Lattice gas on the square-octagon lattice, with V₁, V₂, V₄, W₁ and W₂

The infinite square-octagon lattice consists of the integer points (x, y) with exactly one coordinate divisible by 3, with metric R² = x² + y². Each site has an occupation n = 0 or 1, and H = Σ V nᵢnⱼ + Σ W nᵢnⱼnₖ, counting each pair once, with couplings labelled by symmetry class. W₁ acts on every image of the triangle (1,0), (2,0), (0,1) (2 per site). W₂ acts on every image of the right triangle (−1,0), (1,0), (0,1) (1 per site).

class | R² | example | pairs per site
1 | 1 | (1,0) to (2,0) | 1/2
2 | 2 | (1,0) to (0,1) | 1
4 | 5 | (2,0) to (0,1) | 2

Bound the least energy per site E₀ at each density θ from 0 to 1, for (V₁, V₂, V₄, W₁, W₂) = (20, 7, 2, −1, −1), (8, 5, 2, 4, 4), (20, 13, 2, −4, 3), (8, 8, 3, −1, −4) and (5, 3, 2, 1, −1).

With spatial averages θ = ⟨n⟩, P = ⟨nᵢnⱼ⟩ and T = ⟨nᵢnⱼnₖ⟩, the energy per site is E = (1/2)V₁P₁ + V₂P₂ + 2V₄P₄ + 2W₁T₁ + W₂T₂. An inequality that holds in every state of a small cluster can be averaged over all the cluster's symmetry images. That makes it a linear constraint on these moments in any configuration, periodic or not. Below, a, b, c, … are the values on a cluster's sites, in order, and brackets give the classes of their pairs. Coexisting domains of two structures attain the chord between their points (θ, E). Kanamori's method proves a chord to be E₀ by writing E minus the chord as a sum of nonnegative terms.

For (20, 7, 2, −1, −1), E = 10P₁ + 7P₂ + 4P₄ − 2T₁ − T₂. A search of periodic cells suggests these structures, with moments (θ, P₁, P₂, P₄, T₁, T₂):
I: the empty lattice; (0, 0, 0, 0, 0, 0); E = 0
II: particles only where y ≡ 1 mod 3 (4-site cell); (1/4, 0, 0, 0, 0, 0); E = 0
III: particles only where 2x + 3y ≡ 0, 2 mod 6 (8-site cell); (3/8, 0, 0, 1/8, 0, 0); E = 1/2
IV: particles only where 3x + y ≡ 0, 1, 5 mod 6 (8-site cell); (1/2, 0, 0, 1/2, 0, 0); E = 2
V: vacancies only at (0,−1), (2,0), (4,0), (0,1), (2,3), (4,3), with periods (6,0), (0,6) (16-site cell); (5/8, 1/4, 1/4, 3/8, 0, 1/4); E = 11/2
VI: vacancies only where 3x + y ≡ 1, 5 mod 6 (8-site cell); (3/4, 1/2, 1/2, 1/2, 1/4, 1/2); E = 19/2
VII: the full lattice; (1, 1, 1, 1, 1, 1); E = 18

On the triangle a (1,0), b (2,0), c (0,1) [bc in class 4; abc in T₁], L₁ = ⟨bc(1−a)⟩ = P₄ − T₁ ≥ 0.
On the right triangle a (−1,0), b (1,0), c (0,1) [ac, bc in class 2; abc in T₂], ⟨ac(1−b) + bc(1−a)⟩ = 2P₂ − 2T₂, so L₂ = P₂ − T₂ ≥ 0.
Chord I–II is exact, as E = 2L₁ + L₂ + 10P₁ + 6P₂ + 2P₄ ≥ 0.
On a (1,0), b (2,0), c (0,1), d (3,1), e (0,2), f (1,3), add these lines, whose means follow the arrows:
  −(a + b + c + e) → −4θ
  ab + ce → 2P₁
  ac + bd + ef → 3P₂
  ad + ae + bc + cf → 4P₄
  be − df → 0, in a further class 5, with R² = 8
  −(abc + abd + ace + cef) → −4T₁
Over 2⁶ states the least sum is −1, so L₃ = 1 − 4θ + 2P₁ + 3P₂ + 4P₄ − 4T₁ ≥ 0.
Chord II–III is exact, as E − (4θ − 1) = L₂ + L₃ + 8P₁ + 3P₂ + 2T₁ ≥ 0.
On (1,0), (2,0), (0,1) [ab in class 1; ac in 2; bc in 4; abc in T₁], L₄ = ⟨(1−a)(1−b)(1−c)⟩ = 1 − 3θ + P₁ + P₂ + P₄ − T₁ ≥ 0.
Chord III–IV is exact, as E − (12θ − 4) = L₂ + 4L₄ + 6P₁ + 2P₂ + 2T₁ ≥ 0.
On (1,0), (0,1) [in class 2], L₅ = ⟨(1−a)(1−b)⟩ = 1 − 2θ + P₂ ≥ 0.
On (1,0), (2,0) [in class 1], L₆ = ⟨(1−a)(1−b)⟩ = 1 − 2θ + P₁ ≥ 0.
Chord IV–V is exact, as E − (28θ − 12) = L₂ + 4L₄ + 2L₅ + 6L₆ + 2T₁ ≥ 0.
On a (1,0), b (2,0), c (0,1), d (3,1), e (0,2), f (3,2), add:
  −(c + d) → −2θ
  −ab → −P₁
  −(ac + bd) → −2P₂
  cd − ef → 0, in a further class 6′, with R² = 9
  abc + abd + ace + bdf → 4T₁
Over 2⁶ states the least sum is −2, so L₇ = 2 − 2θ − P₁ − 2P₂ + 4T₁ ≥ 0.
Chord V–VI is exact, as E − (32θ − 29/2) = L₂ + 4L₄ + 3L₅ + (13/2)L₆ + (1/2)L₇ ≥ 0.
On (2,0), (0,1) [in class 4], L₈ = ⟨(1−a)(1−b)⟩ = 1 − 2θ + P₄ ≥ 0.
Chord VI–VII is exact, as E − (34θ − 16) = L₂ + 2L₄ + 4L₅ + 8L₆ + 2L₈ ≥ 0.

So at chemical potential μ the ground state has θ = 1/4 for 0 < μ < 4, θ = 3/8 for 4 < μ < 12, θ = 1/2 for 12 < μ < 28, θ = 5/8 for 28 < μ < 32 and θ = 3/4 for 32 < μ < 34. A linear program at fixed θ also bounds E₀, starting from the range that the one-site moment leaves each term alone (Fréchet's inequalities). The table gives its bound at the θ of II, III, IV, V and VI as larger clusters are admitted, and the worst gap there, relative to the 23/8 by which IV beats a random arrangement with the same θ, which has E = 39/8.

θ | 1/4 | 3/8 | 1/2 | 5/8 | 3/4 | gap
each term alone (Fréchet) | −3/4 | −9/8 | −3/2 | 27/8 | 33/4 | 122%
plus L on ≤ 3 sites | 0 | 1/2 | 2 | 11/2 | 19/2 | 0
plus L on ≤ 6 sites | 0 | 1/2 | 2 | 11/2 | 19/2 | 0

For (8, 5, 2, 4, 4), E = 4P₁ + 5P₂ + 4P₄ + 8T₁ + 4T₂. The candidates are:
I: θ = 0, E = 0
II: θ = 1/4, E = 0
III: θ = 3/8, E = 1/2
VIII: particles only where x ≡ 1, 2 mod 3 (4-site cell); (1/2, 1/2, 0, 0, 0, 0); E = 2
IX: vacancies only where 2x + 3y ≡ 0, 4 mod 6 (8-site cell); (5/8, 1/4, 1/4, 3/8, 0, 1/8); E = 17/4
X: vacancies only where y ≡ 1 mod 3 (4-site cell); (3/4, 1/2, 1/2, 1/2, 1/4, 1/4); E = 19/2
VII: θ = 1, E = 25

Chord I–II is exact, as E = 4P₁ + 5P₂ + 4P₄ + 8T₁ + 4T₂ ≥ 0.
Chord II–III is exact, as E − (4θ − 1) = L₃ + 2P₁ + 2P₂ + 12T₁ + 4T₂ ≥ 0.
Chord III–VIII is exact, as E − (12θ − 4) = 4L₄ + P₂ + 12T₁ + 4T₂ ≥ 0.
On the square a (0,−1), b (−1,0), c (1,0), d (0,1), add:
  −(a + b + c + d) → −4θ
  abc + abd + acd + bcd → 4T₂
Over 2⁴ states the least sum is −2, so L₉ = 1 − 2θ + 2T₂ ≥ 0.
Chord VIII–IX is exact, as E − (18θ − 7) = 4L₄ + L₅ + 2L₉ + 12T₁ ≥ 0.
Chord IX–X is exact, as E − (42θ − 22) = 4L₄ + 7L₅ + 3L₆ + 3L₇ + 2L₉ ≥ 0.
On the sites of L₂, L₁₀ = ⟨c(1−a)(1−b)⟩ = θ − 2P₂ + T₂ ≥ 0.
On (1,0), (2,0), (0,1) [ac in 2; bc in 4; abc in T₁], L₁₁ = ⟨c(1−a)(1−b)⟩ = θ − P₂ − P₄ + T₁ ≥ 0.
Chord X–VII is exact, as E − (62θ − 37) = 21L₅ + 4L₆ + 12L₈ + 4L₁₀ + 8L₁₁ ≥ 0.
So θ = 1/4 for 0 < μ < 4, θ = 3/8 for 4 < μ < 12, θ = 1/2 for 12 < μ < 18, θ = 5/8 for 18 < μ < 42 and θ = 3/4 for 42 < μ < 62. At θ = 5/8 the linear program's bound, with Fréchet's inequalities always kept, drops from 17/4 to 15/4 without L₄ and 15/4 without L₉. No other single L matters there.

For (20, 13, 2, −4, 3), E = 10P₁ + 13P₂ + 4P₄ − 8T₁ + 3T₂. The candidates are:
I: θ = 0, E = 0
II: θ = 1/4, E = 0
III: θ = 3/8, E = 1/2
IV: θ = 1/2, E = 2
XI: vacancies only at (−1,0), (0,2), with periods (3,3), (3,−3) (8-site cell); (3/4, 1/2, 1/2, 5/8, 3/8, 1/4); E = 47/4
VII: θ = 1, E = 22

On a (0,−1), b (1,0), c (2,0), d (0,1) [bc in class 1; abc, bcd in T₁; abd in T₂], L₁₂ = ⟨abd(1−c) + bc(1−a)(1−d)⟩ = P₁ − 2T₁ + T₂ ≥ 0.
Chord I–II is exact, as E = 4L₁ + 2L₁₂ + 8P₁ + 13P₂ + T₂ ≥ 0.
Chord II–III is exact, as E − (4θ − 1) = L₃ + 2L₁₂ + 6P₁ + 10P₂ + T₂ ≥ 0.
Chord III–IV is exact, as E − (12θ − 4) = 4L₄ + 2L₁₂ + 4P₁ + 9P₂ + T₂ ≥ 0.
Chord IV–XI is exact, as E − (39θ − 35/2) = 4L₄ + 9L₅ + 4L₆ + (1/2)L₉ + 2L₁₂ ≥ 0.
Chord XI–VII is exact, as E − (41θ − 19) = 4L₄ + 11L₅ + 4L₆ + L₁₀ + 2L₁₂ ≥ 0.
So θ = 1/4 for 0 < μ < 4, θ = 3/8 for 4 < μ < 12, θ = 1/2 for 12 < μ < 39 and θ = 3/4 for 39 < μ < 41. At θ = 1/2 the linear program's bound drops from 2 to 1 without L₄. No other single L matters there.

For (8, 8, 3, −1, −4), E = 4P₁ + 8P₂ + 6P₄ − 2T₁ − 4T₂. The candidates are:
I: θ = 0, E = 0
II: θ = 1/4, E = 0
III: θ = 3/8, E = 3/4
VIII: θ = 1/2, E = 2
VI: θ = 3/4, E = 13/2
VII: θ = 1, E = 12

Chord I–II is exact, as E = 2L₁ + 4L₂ + 4P₁ + 4P₂ + 4P₄ ≥ 0.
On the sites of L₇, add:
  −(a + b + c + d) → −4θ
  ab + ce + df → 3P₁
  ac + bd → 2P₂
  ad + ae + bc + bf → 4P₄
  cd − ef → 0, in class 6′
  −(abc + abd + ace + bdf) → −4T₁
Over 2⁶ states the least sum is −1, so L₁₃ = 1 − 4θ + 3P₁ + 2P₂ + 4P₄ − 4T₁ ≥ 0.
Chord II–III is exact, as E − (6θ − 3/2) = 4L₂ + L₃ + (1/2)L₁₃ + (1/2)P₁ + 4T₁ ≥ 0.
On the sites of L₃, add:
  −3(b + e) − 4(a + c) → −14θ
  3(ab + ce) → 6P₁
  4ac + bd + ef → 6P₂
  3(ae + bc) + 2(ad + cf) → 10P₄
  2be − 2df → 0, in class 5
  −(abd + cef) − 3(abc + ace) → −8T₁
Over 2⁶ states the least sum is −4, so L₁₄ = 2 − 7θ + 3P₁ + 3P₂ + 5P₄ − 4T₁ ≥ 0.
Chord III–VIII is exact, as E − (10θ − 3) = 4L₂ + L₄ + L₁₄ + 3T₁ ≥ 0.
On a (1,0), b (2,0), c (0,1), d (3,1), e (0,2), f (3,2), g (1,3), k (2,3), add:
  −(ab + ce + df + gk) → −4P₁
  −(ac + bd + eg + fk) → −4P₂
  abc + abd + ace + bdf + ceg + dfk + egk + fgk → 8T₁
Over 2⁸ states the least sum is −2, so L₁₅ = 1 − 2P₁ − 2P₂ + 4T₁ ≥ 0.
Chord VIII–VI is exact, as E − (18θ − 7) = 4L₂ + 6L₄ + L₁₅ ≥ 0.
Chord VI–VII is exact, as E − (22θ − 10) = 4L₂ + 2L₄ + 2L₅ + 2L₆ + 4L₈ ≥ 0.
So θ = 1/4 for 0 < μ < 6, θ = 3/8 for 6 < μ < 10, θ = 1/2 for 10 < μ < 18 and θ = 3/4 for 18 < μ < 22. At θ = 1/2 the linear program's bound drops from 2 to 0 without L₂ and 9/5 without L₄. No other single L matters there.

For (5, 3, 2, 1, −1), E = (5/2)P₁ + 3P₂ + 4P₄ + 2T₁ − T₂. The candidates are:
I: θ = 0, E = 0
II: θ = 1/4, E = 0
XII: particles only where x + y ≡ 0 mod 2 (8-site cell); (1/2, 0, 1/2, 0, 0, 1/2); E = 1
V: θ = 5/8, E = 21/8
VI: θ = 3/4, E = 19/4
VII: θ = 1, E = 21/2

Chord I–II is exact, as E = L₂ + (5/2)P₁ + 2P₂ + 4P₄ + 2T₁ ≥ 0.
On the sites of L₁₅, add:
  −(a + b + c + d + e + f + g + k) → −8θ
  ab + ce + df + gk → 4P₁
  ac + bd + eg + fk → 4P₂
  ad + ae + bc + bf + cg + dk + ek + fg → 8P₄
  −(abc + abd + ace + bdf + ceg + dfk + egk + fgk) → −8T₁
Over 2⁸ states the least sum is −2, so L₁₆ = 1 − 4θ + 2P₁ + 2P₂ + 4P₄ − 4T₁ ≥ 0.
Chord II–XII is exact, as E − (4θ − 1) = L₂ + L₁₆ + (1/2)P₁ + 6T₁ ≥ 0.
Chord XII–V is exact, as E − (13θ − 11/2) = L₂ + 4L₄ + (1/2)L₆ + L₁₅ + 2T₁ ≥ 0.
Chord V–VI is exact, as E − (17θ − 8) = L₂ + 4L₄ + L₅ + (3/2)L₆ + (3/2)L₁₅ ≥ 0.
Chord VI–VII is exact, as E − (23θ − 25/2) = L₂ + 4L₅ + (5/2)L₆ + 6L₈ + 2L₁₁ ≥ 0.
So θ = 1/4 for 0 < μ < 4, θ = 1/2 for 4 < μ < 13, θ = 5/8 for 13 < μ < 17 and θ = 3/4 for 17 < μ < 23. At θ = 1/2 the linear program's bound drops from 1 to 3/4 without L₂. No other single L matters there.

The searches whose results were kept took 0.6 s.